Which solvable potential comes closest to the Deutsch potential?

In the continuum in three dimensions, H = −½∇² + V(r) in atomic units, with V(r) = −(1 − e^(−5r))/r. With n radial nodes, bound the levels (n = 0, ℓ = 0), (n = 0, ℓ = 1), (n = 0, ℓ = 2) and (n = 1, ℓ = 1) by pointwise comparison with solvable potentials. Errors, in brackets, are relative to the binding energy.

Bounds are rounded outwards (lower ones down, upper ones up). Errors and the gap come from the printed numbers.

Let U be V plus the centrifugal term. If U − W ≥ c everywhere, min–max puts each level above c plus W's level, and U − W ≤ c puts it below. Each c is proved in interval arithmetic, for rounded parameters. Only some of the forms tried are listed. On each side the last is the best, leaving aside any that barely improves on a simpler one. Errors are measured from the middle of the node count's interval.

For n = 0, ℓ = 0, U = −(1 − e^(−5r))/r, and a validated node count gives −0.4377 < E < −0.4376.
- The Coulomb form, W = ½[s(s − 1)/r² − b/r], has the level ½[−b²/(2n + 2s)²]. With s = 1 and b = 1.93: W = −0.965/r and U − W ≥ −0.0284, tightest at r ≈ 1.0. Adding ½[−(1.93/2)²] ≈ −0.46561 gives E ≥ −0.495 (13%).
- From below, the search found no gain from moving s away from 1 in the Coulomb form.
- The oscillator form, W = ½[s(s − 1)/r² + b²r²], has the level ½[b(4n + 2s + 1)]. With s = 1 and b = 0.294: W = 0.043218r² and U − W ≤ −0.6632, tightest at r ≈ 2.3. Adding ½[0.294·3] ≈ 0.4410 gives E ≤ −0.222 (49%).
- Kratzer, with s = 1.17 and b = 2.23: W = 0.09945/r² − 1.115/r and U − W ≤ 0.0334, tightest at r ≈ 1.7. Adding ½[−(2.23/2.34)²] ≈ −0.4541 gives E ≤ −0.420 (4.0%).
- From above, the search found no gain from moving s away from 1 in the oscillator form.
The gap is 17%. This is how far the two best curves lie from U:
r | 0.35 | 0.79 | 1.5 | 2.7 | 4.2
probability inside r | 2% | 15% | 48% | 86% | 98%
Coulomb, below | 0.425 | 0.008 | 0.005 | 0.015 | 0.020
Kratzer, above | 0.020 | 0.023 | 0.001 | 0.004 | 0.012

For n = 0, ℓ = 1, U = −(1 − e^(−5r))/r + 1/r², and a validated node count gives −0.124814 < E < −0.124813.
- Coulomb, with s = 2 and b = 2: W = 1/r² − 1/r and U − W ≥ 0, tightest at r = ∞. Adding ½[−(2/4)²] ≈ −0.125000 gives E ≥ −0.12500 (0.15%).
- Oscillator, with s = 2 and b = 0.0637: W = 1/r² + 0.002028845r² and U − W ≤ −0.2392, tightest at r ≈ 6.3. Adding ½[0.0637·5] ≈ 0.1593 gives E ≤ −0.079 (37%).
- Kratzer, with s = 2.06 and b = 2.09: W = 1.0918/r² − 1.045/r and U − W ≤ 0.00552, tightest at r ≈ 4.1. Adding ½[−(2.09/4.12)²] ≈ −0.12867 gives E ≤ −0.1231 (1.4%).

For n = 0, ℓ = 2, U = −(1 − e^(−5r))/r + 3/r², and a validated node count gives −0.055555263 < E < −0.055555262.
- Coulomb, with s = 3 and b = 2: W = 3/r² − 1/r and U − W ≥ 0, tightest at r = ∞. Adding ½[−(2/6)²] ≈ −0.055555556 gives E ≥ −0.05555556 (0.00054%).
- Oscillator, with s = 3 and b = 0.0229: W = 3/r² + 0.000262205r² and U − W ≤ −0.12096, tightest at r ≈ 12. Adding ½[0.0229·7] ≈ 0.08015 gives E ≤ −0.0408 (27%).
- Kratzer, with s = 3.04 and b = 2.04: W = 3.1008/r² − 1.02/r and U − W ≤ 0.000993, tightest at r ≈ 10. Adding ½[−(2.04/6.08)²] ≈ −0.056289 gives E ≤ −0.05529 (0.48%).

For n = 1, ℓ = 1, U = −(1 − e^(−5r))/r + 1/r², and a validated node count gives −0.0554912 < E < −0.0554911.
- Coulomb, with s = 2 and b = 2: W = 1/r² − 1/r and U − W ≥ 0, tightest at r = ∞. Adding ½[−(2/6)²] ≈ −0.0555556 gives E ≥ −0.055556 (0.12%).
- Oscillator, with s = 2 and b = 0.011: W = 1/r² + 0.0000605r² and U − W ≤ −0.07419, tightest at r ≈ 20. Adding ½[0.011·9] ≈ 0.04950 gives E ≤ −0.0246 (56%).
- Kratzer, with s = 2.05 and b = 2.02: W = 1.07625/r² − 1.01/r and U − W ≤ 0.000328, tightest at r ≈ 15. Adding ½[−(2.02/6.1)²] ≈ −0.054829 gives E ≤ −0.05450 (1.8%).

By these comparisons, the step from (n = 0, ℓ = 2) up to (n = 1, ℓ = 1) is between −0.0003 and 0.0011, which leaves their order open.